A lower bound worked in full for 1,1-dicyanoethylene (C₄H₂N₂), (4e, 4o)

The model geometry is planar C2v, with these bond lengths in Å: C1–C2 1.34; C2–C3, C2–C4 1.42; C3–N1, C4–N2 1.14; C1–H1, C1–H2 1.08. Angles: C2–C3–N1 180°, C2–C4–N2 180°, C3–C2–C1 123°, H1–C1–C2 121°. H is the Coulomb Hamiltonian of 4 electrons in the 4 natural orbitals of a ¹A₁ CASSCF/cc-pVDZ solution, with 18 inner orbitals (9 a₁, 1 a₂, 2 b₁, 6 b₂) kept full.

Orbitals (C2v labels; main atomic weights):
1 (a₁): σ(C–H); H 1s 42%, C1 2s 29%
2 (b₂): σ(C–H); C1 2p 57%, H 1s 41%
3 (a₁): σ*(C–H); H 1s 54%, C1 2s 28%
4 (b₂): σ*(C–H); H 1s 56%, C1 2p 38%

With E_pq = Σ_σ a†_pσ a_qσ, and leaving out the constant energy of the nuclei and inner orbitals, H = Σ h_pq E_pq + ½ Σ (pq|rs)(E_pq E_rs − δ_qr E_ps). The integrals below, rounded to whole millihartrees (mEh), define this finite model, whose lower bounds say nothing about the continuum. Those not related to them by permutation symmetry are zero.
h₁₁ = −2372, h₂₂ = −2135, h₃₃ = −1387, h₄₄ = −1307, h₁₃ = −245, h₂₄ = −188
(11|11) = 603, (22|22) = 543, (33|33) = 602, (44|44) = 602, (11|22) = 541, (11|33) = 583, (11|44) = 544, (22|33) = 533, (22|44) = 549, (33|44) = 561
(12|12) = 145, (13|13) = 123, (14|14) = 50, (23|23) = 71, (24|24) = 122, (34|34) = 139
(11|13) = 94, (11|24) = 54, (12|14) = −23, (12|23) = −53, (12|34) = 130, (13|22) = 48, (13|24) = 97, (13|33) = 80, (13|44) = 68, (14|23) = 56, (14|34) = −34, (22|24) = 57, (23|34) = −64, (24|33) = 38, (24|44) = 87

Enclose its lowest singlet energy E by a trial state and a certificate short enough to check.

Energy bounds are rounded outwards (lower ones down, upper ones up), and floors on eigenvalues and the certificate's constant are rounded down. Gaps come from the printed energies.

The determinant Φ with occupations |2200⟩ has E₀ = 2h₁₁ + 2h₂₂ + (11|11) + (22|22) + 4(11|22) − 2(12|12) = −5994. These orthogonal functions have its spin:
E₃₁E₄₂Φ, with squared norm 4 and coupling to Φ 4(13|24) − 2(14|23) = 276
E₄₂²Φ/2, with coupling to Φ (24|24) = 122, lies −2h₂₂ + 2h₄₄ − (22|22) + (44|44) − 4(11|22) + 4(11|44) + 2(12|12) − 2(14|14) = 1917 above it
E₃₁²Φ/2, with coupling to Φ (13|13) = 123
E₃₂²Φ/2, with coupling to Φ (23|23) = 71
E₄₁²Φ/2, with coupling to Φ (14|14) = 50
On Φ and these, H − E₀ has the lower triangle [0; 276, 8586; 122, 128, 1917; 123, 128, 0, 2085; 71, −372, 139, 145, 1767; 50, −372, 145, 139, 0, 2207]. The coefficients 1, −0.03, −0.06, −0.05, −0.04, −0.02 give E ≤ −5994 − 26.2501/1.0117 ≤ −6019.94. Full CI, which is numerically exact, gives E ≤ −6027.344, so the correlation energy E₀ − E is 33.344 mEh.

On 4 electrons, H is a sum over pairs of K = (h + h′)/3 + v, where h and h′ act on the pair's two electrons and v is their repulsion. A singlet has on average 3 singlet and 3 triplet pairs. Each costs at least K's lowest eigenvalue for its spin (the D condition). The normalized pair 11 has 2×(−2372)/3 + 603 = −978.3, and 12 has (−2372 − 2135)/3 + 541 ± 145. Here are K's blocks, as rounded lower triangles, each with a floor on its eigenvalues that was proved by exact elimination.
Singlet 11, 13, 22, 24, 33, 44: [−978.3; 17.4, −547.0; 145.0, −75.0, −880.3; −32.5, 186.0, −8.0, −476.3; 123.0, −2.4, 71.0, −90.5, −322.7; 50.0, −48.1, 122.0, 34.4, 139.0, −269.3] ≥ −1096.5
Singlet 12, 14, 23, 34: [−816.3; −31.7, −632.3; −86.7, 227.0, −570.0; 153.0, −47.7, −88.7, −198.0] ≥ −876.9
Triplet 12, 14, 23, 34: [−1106.3; 14.3, −732.3; −19.3, 33.0, −712.0; 41.0, 20.3, −39.3, −476.0] ≥ −1110.3
Triplet 13, 24: [−793.0; 74.0, −720.3] ≥ −839.2
So E ≥ −3×1096.5 − 3×1110.3 = −6620.4, a gap of 1779% of the correlation energy.

Holes give the Q condition. The full shell has the Fock elements F₁₁ = −2372 + 603 + 2×541 − 145 + 2×583 − 123 + 2×544 − 50 = 1249, F₂₂ = −2135 + 543 + 2×541 − 145 + 2×533 − 71 + 2×549 − 122 = 1316, F₃₃ = −1387 + 602 + 2×583 − 123 + 2×533 − 71 + 2×561 − 139 = 2236, F₄₄ = −1307 + 602 + 2×544 − 50 + 2×549 − 122 + 2×561 − 139 = 2292, F₁₃ = 248 and F₂₄ = 227, and the energy tr(h + F) = −108. Its 4 holes have −F for h and the same repulsion, and form 3 singlet and 3 triplet pairs.
Singlet 11, 13, 22, 24, 33, 44: [−229.7; 16.0, −455.7; 145.0, −75.0, −334.3; −32.5, 186.0, −26.4, −531.7; 123.0, −3.8, 71.0, −90.5, −888.7; 50.0, −48.1, 122.0, 16.0, 139.0, −926.0] ≥ −1068.4
Singlet 12, 14, 23, 34: [−169.0; −44.7, −586.3; −87.7, 227.0, −580.0; 153.0, −48.7, −101.7, −809.3] ≥ −873.0
Triplet 12, 14, 23, 34: [−459.0; 1.3, −686.3; −18.3, 33.0, −722.0; 41.0, 19.3, −26.3, −1087.3] ≥ −1092.9
Triplet 13, 24: [−701.7; 74.0, −775.7] ≥ −821.5
So E ≥ −108 − 3×1068.4 − 3×1092.9 = −6591.9, a gap of 1693%.

Subtracting squares first does better. Let γ_pq = ⟨E_pq⟩ and Γ_pq,rs = Σ_στ ⟨a†_pσ a†_qτ a_sτ a_rσ⟩ = Γ_qp,sr = Γ_rs,pq in a real state, so that ⟨H⟩ = Σ h_pq γ_pq + ½ Σ (pr|qs) Γ_pq,rs. ‖B‖² is ⟨B†B⟩ summed over any spin components, P†_pq = a†_p↑a†_q↓ + a†_q↑a†_p↓ (one term if p = q), and σ_pq = a†_p σ a_q with Pauli's matrices.
s₁ = ‖P†₁₂ − 0.35P†₂₃ − 0.15P†₁₄ + 0.09P†₃₄‖² = 2.3062 − 1.0225γ₁₁ − 1.1225γ₂₂ − 0.1306γ₃₃ − 0.0306γ₄₄ + 0.727γ₁₃ + 0.363γ₂₄ + Γ₁₂,₁₂ + Γ₁₂,₂₁ + 0.0225Γ₁₄,₁₄ + 0.0225Γ₁₄,₄₁ + 0.1225Γ₂₃,₂₃ + 0.1225Γ₂₃,₃₂ + 0.0081Γ₃₄,₃₄ + 0.0081Γ₃₄,₄₃ − 0.3Γ₁₂,₁₄ − 0.7Γ₁₂,₂₃ − 0.7Γ₁₂,₃₂ + 0.18Γ₁₂,₃₄ − 0.3Γ₁₂,₄₁ + 0.18Γ₁₂,₄₃ + 0.105Γ₁₄,₂₃ + 0.105Γ₁₄,₃₂ − 0.027Γ₁₄,₃₄ − 0.027Γ₁₄,₄₃ − 0.063Γ₂₃,₃₄ − 0.063Γ₂₃,₄₃
s₂ = ‖P†₂₂ + 0.74P†₁₁ + 0.09P†₃₃ + 0.08P†₄₄‖² = 1.5621 − 0.5476γ₁₁ − γ₂₂ − 0.0081γ₃₃ − 0.0064γ₄₄ + 0.2738Γ₁₁,₁₁ + 0.5Γ₂₂,₂₂ + 0.00405Γ₃₃,₃₃ + 0.0032Γ₄₄,₄₄ + 0.74Γ₁₁,₂₂ + 0.0666Γ₁₁,₃₃ + 0.0592Γ₁₁,₄₄ + 0.09Γ₂₂,₃₃ + 0.08Γ₂₂,₄₄ + 0.0072Γ₃₃,₄₄
s₃ = ‖E₃₄ + 0.98E₁₂ − 0.32E₂₃ − 0.01E₃₂‖² = 0.9605γ₂₂ + 0.1024γ₃₃ + γ₄₄ − 0.02γ₂₄ + 0.9604Γ₁₂,₂₁ + 0.1025Γ₂₃,₃₂ + Γ₃₄,₄₃ − 0.0196Γ₁₂,₂₃ − 0.6272Γ₁₃,₂₂ + 1.96Γ₁₄,₂₃ + 0.0064Γ₂₂,₃₃ − 0.02Γ₂₃,₃₄ − 0.64Γ₂₄,₃₃
s₄ = ‖E₁₃ + 0.88E₂₄ + 0.12E₃₁ + 0.12E₄₂‖² = 0.0144γ₁₁ + 0.0144γ₂₂ + γ₃₃ + 0.7744γ₄₄ + 1.0144Γ₁₃,₃₁ + 0.7888Γ₂₄,₄₂ + 0.24Γ₁₁,₃₃ + 0.4512Γ₁₂,₃₄ + 1.7888Γ₁₄,₃₂ + 0.2112Γ₂₂,₄₄
s₅ = ‖σ₁₂ + 0.96σ₃₄ + 0.75σ₄₃ + 0.44σ₂₁‖² = 0.5808γ₁₁ + 3γ₂₂ + 1.6875γ₃₃ + 2.7648γ₄₄ − 2.3872Γ₁₂,₁₂ − 1.1936Γ₁₂,₂₁ − 2.9682Γ₃₄,₃₄ − 1.4841Γ₃₄,₄₃ − 2.64Γ₁₁,₂₂ − 2.3448Γ₁₃,₂₄ − 4.6896Γ₁₃,₄₂ − 2.58Γ₁₄,₂₃ − 5.16Γ₁₄,₃₂ − 4.32Γ₃₃,₄₄
s₆ = ‖P†₂₄ − 0.84P†₁₁ + 0.17P†₁₃‖² = 2.7634 − 0.7345γ₁₁ − γ₂₂ − 0.0289γ₃₃ − γ₄₄ + 0.2856γ₁₃ + 0.3528Γ₁₁,₁₁ + 0.0289Γ₁₃,₁₃ + 0.0289Γ₁₃,₃₁ + Γ₂₄,₂₄ + Γ₂₄,₄₂ − 0.2856Γ₁₁,₁₃ − 1.68Γ₁₁,₂₄ + 0.34Γ₁₃,₂₄ + 0.34Γ₁₃,₄₂
s₇ = ‖P†₂₄ + 0.87P†₁₃ − 0.67P†₂₂‖² = 3.9627 − 0.7569γ₁₁ − 1.4489γ₂₂ − 0.7569γ₃₃ − γ₄₄ + 1.34γ₂₄ + 0.7569Γ₁₃,₁₃ + 0.7569Γ₁₃,₃₁ + 0.22445Γ₂₂,₂₂ + Γ₂₄,₂₄ + Γ₂₄,₄₂ − 1.1658Γ₁₃,₂₂ + 1.74Γ₁₃,₂₄ + 1.74Γ₁₃,₄₂ − 1.34Γ₂₂,₂₄
s₈ = ‖E₂₃ + 0.97E₁₄ + 0.06E₃₂ + 0.04E₄₁‖² = 0.0016γ₁₁ + 0.0036γ₂₂ + γ₃₃ + 0.9409γ₄₄ + 0.9425Γ₁₄,₄₁ + 1.0036Γ₂₃,₃₂ + 0.0776Γ₁₁,₄₄ + 0.1964Γ₁₂,₄₃ + 1.9448Γ₁₃,₄₂ + 0.12Γ₂₂,₃₃
s₉ = ‖σ₁₃ + 0.8σ₂₄ − 0.1σ₃₁ − 0.09σ₄₂‖² = 0.03γ₁₁ + 0.0243γ₂₂ + 3γ₃₃ + 1.92γ₄₄ − 2.02Γ₁₃,₁₃ − 1.01Γ₁₃,₃₁ − 1.2962Γ₂₄,₂₄ − 0.6481Γ₂₄,₄₂ + 0.6Γ₁₁,₃₃ + 0.34Γ₁₂,₃₄ + 0.68Γ₁₂,₄₃ − 3.236Γ₁₄,₂₃ − 1.618Γ₁₄,₃₂ + 0.432Γ₂₂,₄₄
s₁₀ = ‖E₂₄ − 0.88E₁₃ + 0.01E₄₂‖² = 0.0001γ₂₂ + 0.7744γ₃₃ + γ₄₄ + 0.7744Γ₁₃,₃₁ + 1.0001Γ₂₄,₄₂ − 0.0176Γ₁₂,₃₄ − 1.76Γ₁₄,₃₂ + 0.02Γ₂₂,₄₄

In ⟨H⟩ − 133s₁ − 243s₂ − 105s₃ − 282.4s₄ − 14s₅ − 24.6s₆ − 29.8s₇ − 194s₈ − 30s₉ − 36.7s₁₀, these coefficients change:
constant: −2.3062×133 − 1.5621×243 − 2.7634×24.6 − 3.9627×29.8 ≥ −872.39
γ₁₁: −2372 + 1.0225×133 + 0.5476×243 − 0.0144×282.4 − 0.5808×14 + 0.7345×24.6 + 0.7569×29.8 − 0.0016×194 − 0.03×30 ≈ −2075.72
γ₂₂: −2135 + 1.1225×133 + 243 − 0.9605×105 − 0.0144×282.4 − 3×14 + 24.6 + 1.4489×29.8 − 0.0036×194 − 0.0243×30 − 0.0001×36.7 ≈ −1823.28
γ₃₃: −1387 + 0.1306×133 + 0.0081×243 − 0.1024×105 − 282.4 − 1.6875×14 + 0.0289×24.6 + 0.7569×29.8 − 194 − 3×30 − 0.7744×36.7 ≈ −1973.59
γ₄₄: −1307 + 0.0306×133 + 0.0064×243 − 105 − 0.7744×282.4 − 2.7648×14 + 24.6 + 29.8 − 0.9409×194 − 1.92×30 − 36.7 ≈ −1886.21
γ₁₃: −490 − 0.727×133 − 0.2856×24.6 ≈ −593.72
γ₂₄: −376 − 0.363×133 + 0.02×105 − 1.34×29.8 ≈ −462.11
Γ₁₁,₁₁: 301.5 − 0.2738×243 − 0.3528×24.6 ≈ 226.29
Γ₁₂,₁₂: 541 − 133 + 2.3872×14 ≈ 441.42
Γ₁₂,₂₁: 145 − 133 − 0.9604×105 + 1.1936×14 ≈ −72.13
Γ₁₃,₁₃: 583 − 0.0289×24.6 − 0.7569×29.8 + 2.02×30 ≈ 620.33
Γ₁₃,₃₁: 123 − 1.0144×282.4 − 0.0289×24.6 − 0.7569×29.8 + 1.01×30 − 0.7744×36.7 ≈ −184.85
Γ₁₄,₁₄: 544 − 0.0225×133 ≈ 541.01
Γ₁₄,₄₁: 50 − 0.0225×133 − 0.9425×194 ≈ −135.84
Γ₂₂,₂₂: 271.5 − 0.5×243 − 0.22445×29.8 ≈ 143.31
Γ₂₃,₂₃: 533 − 0.1225×133 ≈ 516.71
Γ₂₃,₃₂: 71 − 0.1225×133 − 0.1025×105 − 1.0036×194 ≈ −150.75
Γ₂₄,₂₄: 549 − 24.6 − 29.8 + 1.2962×30 ≈ 533.49
Γ₂₄,₄₂: 122 − 0.7888×282.4 − 24.6 − 29.8 + 0.6481×30 − 1.0001×36.7 ≈ −172.42
Γ₃₃,₃₃: 301 − 0.00405×243 ≈ 300.02
Γ₃₄,₃₄: 561 − 0.0081×133 + 2.9682×14 ≈ 601.48
Γ₃₄,₄₃: 139 − 0.0081×133 − 105 + 1.4841×14 ≈ 53.7
Γ₄₄,₄₄: 301 − 0.0032×243 ≈ 300.22
Γ₁₁,₁₃: 188 + 0.2856×24.6 ≈ 195.03
Γ₁₁,₂₂: 145 − 0.74×243 + 2.64×14 = 2.14
Γ₁₁,₂₄: −46 + 1.68×24.6 ≈ −4.67
Γ₁₁,₃₃: 123 − 0.0666×243 − 0.24×282.4 − 0.6×30 ≈ 21.04
Γ₁₁,₄₄: 50 − 0.0592×243 − 0.0776×194 = 20.56
Γ₁₂,₁₄: 108 + 0.3×133 = 147.9
Γ₁₂,₂₃: −106 + 0.7×133 + 0.0196×105 ≈ −10.84
Γ₁₂,₃₂: 96 + 0.7×133 = 189.1
Γ₁₂,₃₄: 194 − 0.18×133 − 0.4512×282.4 − 0.34×30 + 0.0176×36.7 ≈ 33.09
Γ₁₂,₄₁: −46 + 0.3×133 = −6.1
Γ₁₂,₄₃: 112 − 0.18×133 − 0.1964×194 − 0.68×30 ≈ 29.56
Γ₁₃,₂₂: −106 + 0.6272×105 + 1.1658×29.8 ≈ −5.4
Γ₁₃,₂₄: 260 + 2.3448×14 − 0.34×24.6 − 1.74×29.8 ≈ 232.61
Γ₁₃,₄₂: 112 + 4.6896×14 − 0.34×24.6 − 1.74×29.8 − 1.9448×194 ≈ −259.85
Γ₁₄,₂₃: 260 − 0.105×133 − 1.96×105 + 2.58×14 + 3.236×30 ≈ 173.44
Γ₁₄,₃₂: 194 − 0.105×133 − 1.7888×282.4 + 5.16×14 + 1.618×30 + 1.76×36.7 ≈ −139.75
Γ₁₄,₃₄: 136 + 0.027×133 ≈ 139.59
Γ₁₄,₄₃: −68 + 0.027×133 ≈ −64.41
Γ₂₂,₂₄: 114 + 1.34×29.8 ≈ 153.93
Γ₂₂,₃₃: 71 − 0.09×243 − 0.0064×105 − 0.12×194 ≈ 25.18
Γ₂₂,₄₄: 122 − 0.08×243 − 0.2112×282.4 − 0.432×30 − 0.02×36.7 ≈ 29.22
Γ₂₃,₃₄: −128 + 0.063×133 + 0.02×105 ≈ −117.52
Γ₂₃,₄₃: 76 + 0.063×133 ≈ 84.38
Γ₂₄,₃₃: −128 + 0.64×105 = −60.8
Γ₃₃,₄₄: 139 − 0.0072×243 + 4.32×14 ≈ 197.73
Sharing each, unrounded, among its equal moments gives new integrals, and a new K.
Singlet 11, 13, 22, 24, 33, 44: [−931.24; −2.04, −914.29; 2.14, −3.82, −928.90; −3.30, −13.62, −0.07, −875.43; 21.04, −26.80, 25.18, −42.99, −715.70; 20.56, −48.08, 29.22, 14.12, 197.73, −657.03] ≥ −933.64
Singlet 12, 14, 23, 34: [−930.38; −6.12, −915.47; −9.82, 16.84, −899.67; 31.32, −61.36, −93.59, −631.42] ≥ −933.64
Triplet 12, 14, 23, 34: [−786.12; −0.02, −643.80; −1.02, 156.59, −598.16; 1.76, 3.05, −23.93, −738.82] ≥ −786.19
Triplet 13, 24: [−544.59; 246.23, −530.59] ≥ −783.93
So E ≥ −872.39 − 3×933.64 − 3×786.19 = −6031.88, a gap of 14%, and with the short trial state −6031.88 ≤ E ≤ −6019.94.

What each square buys, with the weights optimized afresh each time:
square | E ≥ with those up to it | E ≥ with all but it
s₁ | −6359 | −6138.5
s₂ | −6154.6 | −6322
s₃ | −6085.1 | −6074.6
s₄ | −6067.2 | −6069.4
s₅ | −6055.2 | −6052.5
s₆ | −6047.2 | −6036.9
s₇ | −6040.0 | −6041.0
s₈ | −6036.0 | −6037.9
s₉ | −6031.5 | −6036.0
s₁₀ | −6030.3 | −6031.5

A semidefinite program over all squares of aa, a†a† and a†a (DQG) certifies −6028.059 (a gap of 2.1%, in 0.02 s). Adding T1 and T2′, the sums of two squares of cubic operators whose three-electron terms cancel, gives −6027.345 (exact but for rounding).